A Delsarte–Yudin test of an eigenspace embedding of the Johnson graph J(10, 4) as a ground state of 1/r⁶ on S⁷⁴

N = 210 classical particles lie on the unit sphere in ℝ⁷⁵, and r is the chord between two. The energy E sums 1/r⁶ over all 21945 pairs, and E₀ is its minimum. The candidate is the vertices of the Johnson graph J(10, 4), which is distance-regular with intersection array {24, 15, 8, 3; 1, 4, 9, 16}, projected on the eigenspace 0 of its adjacency matrix and normalized.

Bounds are rounded outwards (lower ones down, upper ones up). Unlike other decimals, differences from a bound (also as percentages) use its printed value.

A vertex has 24, 90, 80, 15 others at graph distances 1, 2, 3, 4. The eigenvalue equation for the inner products t_i at distance i reads 24t₁ = 0, 1 + 8t₁ + 15t₂ = 0, 4t₁ + 12t₂ + 8t₃ = 0, 9t₂ + 12t₃ + 3t₄ = 0, so they are 0, −1/15, 1/10, −1/5. Their squares sum to 14/5 over all vertices, which confirms the dimension 210/(14/5) = 75.

With t = x·y = 1 − r²/2, a pair has f(t) = 1/(2 − 2t)³. The zonal polynomials of S⁷⁴ are P₁ = t, P₂ = (75t² − 1)/74, P₃ = (77t³ − 3t)/74, P₄ = (6083t⁴ − 462t² + 3)/5624, … Decimals are calculated from unrounded values, and then rounded.
t | partners n | f | P₂ | P₃ | P₄
−1/5 | 15 | 125/1728 | 1/37 | −1/4625 | −449/439375
−1/15 | 90 | 3375/32768 | −1/111 | 299/124875 | 6751/35589375
0 | 24 | 1/8 | −1/74 | 0 | 3/5624
1/10 | 80 | 125/729 | −1/296 | −223/74000 | −0.00017989
So E/N = ½ Σ n f = 13.5361. The candidate's structure factors S_k = 1 + Σ n P_k are S₁ = 0, S₂ = 0, S₃ = 539/555, S₄ = 1.0002, so it's a 2-design. Any configuration's S_k are sums of squares, and for h = Σ c_k P_k,
2E/N = 210c₀ − h(1) + Σ n (f − h) + Σ_(k≥1) c_k S_k.
A bound needs h ≤ f and c₁, c₂, … ≥ 0.

Interpolating f at its own −1/5, −1/5, −1/15, −1/15, 0, 0, 1/10, 1/10 gives Newton coefficients 125/1728, 625/3456, 0.368224, 0.59853, 0.945032, 1.36783, 2.14643, 3.19746, and h = 0.136091 + 0.430923 P₁ + 0.905073 P₂ + 1.56412 P₃ + 2.32449 P₄ + 3.02747 P₅ + 2.91723 P₆ + 2.4545 P₇. It proves E₀/N ≥ 7.409, and misses the candidate by (c₃S₃ + c₄S₄ + c₅S₅ + c₆S₆ + c₇S₇)/2 ≈ 6.13.

In an ideal 3-design, the 209 partners would have Σt = −1, Σt² = 9/5, Σt³ = −1. Gauss quadrature puts them at the roots of 335t² + 185t − 2, that is at −0.5628, 0.0106, with weights 5.61, 203.39. Let h touch f nearby. The divided differences of f at −1/2, −1/2, 0, 0 are
order 0: 1/27, 1/27, 1/8, 1/8
order 1: 2/27, 19/108, 3/8
order 2: 11/54, 43/108
order 3: 7/18
Newton's products expand as
t + 1/2 = 1/2 + P₁
(t + 1/2)² = 79/300 + P₁ + (74/75) P₂
(t + 1/2)²t = 1/75 + (89/308) P₁ + (74/75) P₂ + (74/77) P₃
So h = 2153/16200 + (103/264) P₁ + (1184/2025) P₂ + (37/99) P₃. The slack f − h = (1/54)(t + 1/2)²t²(34 − 52t + 21t²)/(1 − t)³ is nonnegative on [−1, 1). Hence E₀/N ≥ (210c₀ − h(1))/2 = (210 × 2153/16200 − 40/27)/2, and
13.213 ≤ E₀/N ≤ 13.537.

These bounds differ by 0.324, which is 47% of the 0.687 saved over random positions. Of the slack, 4.1% comes from t = −1/5, 6.7% from t = −1/15, 32.9% from t = 1/10 and 56.3% from S₃.

Lower degrees give 12.87 (degree 1, contacts at −0.005) and 13.11 (degree 2, contacts at −1, 0.004).